Weighted cluster bounds for the infinite-U Hubbard model on the Cairo pentagonal lattice at n = 1/3

Spin-½ electrons move on an infinite two-dimensional lattice with sites A, B, C, D, E and F in each cell, and the operators c are projected so that no site is doubly occupied. Each cell's bonds, with the far end's cell offset in brackets, are of two types:
  α: A–C, A–E, B–D, B–E, B–F(1,0), D–A(1,0), B–C(0,1), F–A(0,1)
  β: C–D, E–F
Coordination numbers are 4 for A and B, and 3 for C, D, E and F.

  H = −Σ_bonds t T_ij,

with T_ij = Σ_σ (c†_iσ c_jσ + h.c.) and n_i = n_i↑ + n_i↓. Here t = 1. There are n = 1/3 electrons per site, or 2 per cell, and e is the ground-state energy per site. How well do clusters of 2 to 10 sites bound e from below?

Bounds are rounded outwards (lower ones down, upper ones up), and levels are rounded down unless marked “about”. Unless stated otherwise, gaps and percentages come from the printed numbers.

Single bonds. Sharing each site's terms equally among its bonds writes H − μ Σ n_i, with μ = −3.4, as a sum of two-site operators h.
  α, 8 per cell (1 = A, 2 = C): h = −T_12 + 0.85 n_1 + (17/15) n_2. With N = 0 to 2 electrons the lowest levels are 0, −0.0184 and 119/60.
  β, 2 per cell (1 = C, 2 = D): h = −T_12 + (17/15)(n_1 + n_2). The levels are 0, 2/15 and 34/15.
A cell has ⟨Σ n_i⟩ = 2, so e ≥ [8 × (−0.0184) + 2 × (0) − 3.4 × 2]/6 ≥ −1.1579.

Upper bounds come from trial states. Uncorrelated sites, filled at random, have energy 0. A Fermi sea with one fixed spin direction on each site (a net spin of 0.17 per site) gives e ≤ −0.6806. Separate strips holding 9/10 of the bonds, in matrix-product states of bond dimension 120, give e ≤ −0.6820. A gap is the distance from a lower bound to −0.6820, relative to the energy 0.6820 gained over the uncorrelated sites.

Anderson's clusters. Averaging a ground state over the lattice's symmetries keeps its energy and gives equivalent terms equal means. The equivalent sites are A ~ B and C ~ D ~ E ~ F. So if a cluster operator h has the same total coefficient, for each type of term, as one cell of H − μ Σ n_i, then 6e − 2μ = ⟨h⟩, which is at least the lowest level λ of h over all sectors of particle number and Sᶻ. Each bound has its own best μ, and a cluster's means refer to a mixture of the lowest states of h with the right density. The table gives the lower bound on e when each total is shared equally, and when the shares are optimized. Sites are named by position, so B10 is site B of cell (1,0).
row | sites | shape | bonds | largest sector | equal weights | optimized | gap | seconds
(a) | A00 C00 D00 | path | 1α 1β | 6 | −1.3744 | −1.1241 | 65% | <0.1
(b) | A00 C00 D00 E00 | path | 2α 1β | 12 | −1.0353 | −1.0112 | 48% | <0.1
(c) | A00 B00 E00 F00 | star | 2α 1β | 12 | −1.0410 | −0.9729 | 43% | <0.1
(d) | A00 B00 C00 D00 E00 | 5-ring | 4α 1β | 30 | −0.9470 | −0.9465 | 39% | <0.1
(e) | A00 B00 C00 D00 A10 | tree | 3α 1β | 30 | −0.9883 | −0.9650 | 41% | <0.1
(f) | A00 B00 C00 D00 E00 F00 | 5-ring, one dangling site | 4α 2β | 90 | −1.0041 | −0.9321 | 37% | 0.1
(g) | B00 A01 B01 C01 D01 A11 | tree | 4α 1β | 90 | −0.9555 | −0.9555 | 40% | <0.1
(h) | A00 B00 C00 D00 E00 F00 C01 | 5-ring, two dangling sites | 5α 2β | 210 | −0.9312 | −0.8877 | 30% | 0.3
(i) | A00 B00 D00 E00 F00 C01 F10 | tree | 5α 1β | 210 | −0.9638 | −0.8820 | 29% | 0.2
(j) | B00 D00 A10 B10 E10 F10 A11 C11 | two 5-rings | 8α 1β | 560 | −0.8885 | −0.8640 | 27% | 0.3
(k) | B00 C00 D00 A10 B10 E10 F10 A11 | 5-ring, three dangling sites | 6α 2β | 560 | −0.9182 | −0.8754 | 28% | 0.5
(l) | A00 B00 C00 D00 E00 F00 A01 C01 F10 | two 5-rings, one dangling site | 8α 2β | 1680 | −0.8894 | −0.8342 | 22% | 2
(m) | A00 B00 C00 D00 E00 F00 C01 A10 F10 | 5-ring, four dangling sites | 7α 2β | 1680 | −0.8985 | −0.8327 | 22% | 2
(n) | B00 D00 C01 D01 A10 B10 E10 F10 A11 C11 | three 5-rings | 10α 2β | 4200 | −0.8435 | −0.8248 | 21% | 7
(o) | B00 C00 D00 E00 C01 A10 B10 E10 F10 A11 | 5-ring, five dangling sites | 8α 2β | 4200 | −0.8944 | −0.8246 | 21% | 11
With equal weights (f), (g), (i), (l), (m) and (o) each lose to some smaller cluster. Optimized, (l) with 9 sites beats every equal-weight row. At equal size, optimized (i) beats (h), (m) beats (l) and (o) beats (n) despite having fewer bonds.

Number the sites as listed, from 1. Row (a) has bonds α 12, β 23. Its optimized weights, at μ = −2.07, round to
  h = −8 T_12 − 2 T_23 + 4.14 n_1 + 8.88 n_2 − 0.6 n_3.
With 0, 1, 2, … electrons the lowest levels are about 0.00, −2.605, −2.599, 12.42. The proved minimum gives e ≥ [−2.6046 − 2.07 × 2]/6 = −1.1241.

Row (d) has bonds α 13 15 24 25, β 34. Its optimized weights, at μ = −2.07, round to
  h = −3.72(T_13 + T_24)/2 − 4.28(T_15 + T_25)/2 − 2 T_34 + 4.14(n_1 + n_2)/2 + 5.3(n_3 + n_4)/2 + 2.98 n_5.
The levels are about 0.00, −1.538, −1.539, 0.91, 5.90, 12.42. The proved minimum gives e ≥ [−1.5391 − 2.07 × 2]/6 ≥ −0.9466. A separate certificate, not shown, has less rounded coefficients, and its own minimum over all particle numbers gives −0.9465.

Row (f) has bonds α 13 15 24 25, β 34 56. Its optimized weights, at μ = −1.59, round to
  h = −1.69(T_13 + T_24)/2 − 6.31(T_15 + T_25)/2 + 0.13 T_34 − 2.13 T_56 + 3.18(n_1 + n_2)/2 + 0.66(n_3 + n_4)/2 + 4.92 n_5 + 0.78 n_6.
The levels are about 0.00, −2.22, −2.416, −2.25, −1.23, 1.09, 9.54. The proved minimum gives e ≥ [−2.4162 − 1.59 × 2]/6 = −0.9327. A separate certificate with less rounded coefficients gives −0.9321.

Row (m) has bonds α 13 15 24 25 27 29 48, β 34 56. In its certificate, at μ = −1.09, h is the sum over rows of the coefficient times the average of the operators.
operators | equal share | mean at equal shares (uncertified) | optimized coefficient, rounded
T_ij on α bonds, total −8:
  T_13 | 1/7 | 0.53 | −0.54
  T_15 | 1/7 | 0.63 | −0.77
  T_24 | 1/7 | 0.35 | −2.05
  T_25 | 1/7 | 0.42 | −1.91
  T_27, T_29 | 2/7 | 0.61 | −1.96
  T_48 | 1/7 | 0.66 | −0.77
T_ij on β bonds, total −2:
  T_34 | 1/2 | 0.56 | −1.11
  T_56 | 1/2 | 0.47 | −0.89
n_i on A and B, total 2.18:
  n_1 | 1/3 | 0.38 | 0.17
  n_2 | 1/3 | 0.49 | 1.85
  n_8 | 1/3 | 0.29 | 0.16
n_i on C, D, E and F, total 4.36:
  n_3 | 1/6 | 0.32 | 0.54
  n_4 | 1/6 | 0.46 | 1.74
  n_5 | 1/6 | 0.41 | 1.51
  n_6 | 1/6 | 0.15 | 0.27
  n_7, n_9 | 1/3 | 0.25 | 0.3
The levels are about 0.00, −1.94, −2.76, −2.816, −2.789, −2.58, −2.07, −0.92, 1.60, 6.54. The proved minimum gives e ≥ [−2.8162 − 1.09 × 2]/6 = −0.8327. Equal weights let ⟨n_4⟩ exceed ⟨n_6⟩ by 0.31, and the optimum brings both to about 0.31.

Reweighting (m) gains 0.0658, or 30% of its gap at equal weights. By the unrounded bounds of separate runs, reweighting only n_i gives 52% of that gain and only T_ij gives 27%.

The gap 0.1507 of (m) splits among the terms of H by the difference of their uncertified means:
term | coefficient per site | mean in the bound | in the best trial state | part of the gap
T_ij on α bonds | −4/3 | 0.499 | 0.401 | 0.131
T_ij on β bonds | −1/3 | 0.500 | 0.441 | 0.020

Result: −0.8246 ≤ e ≤ −0.6820, a gap of 21%. The lower bound comes from row (o), by a separate certificate that is not shown.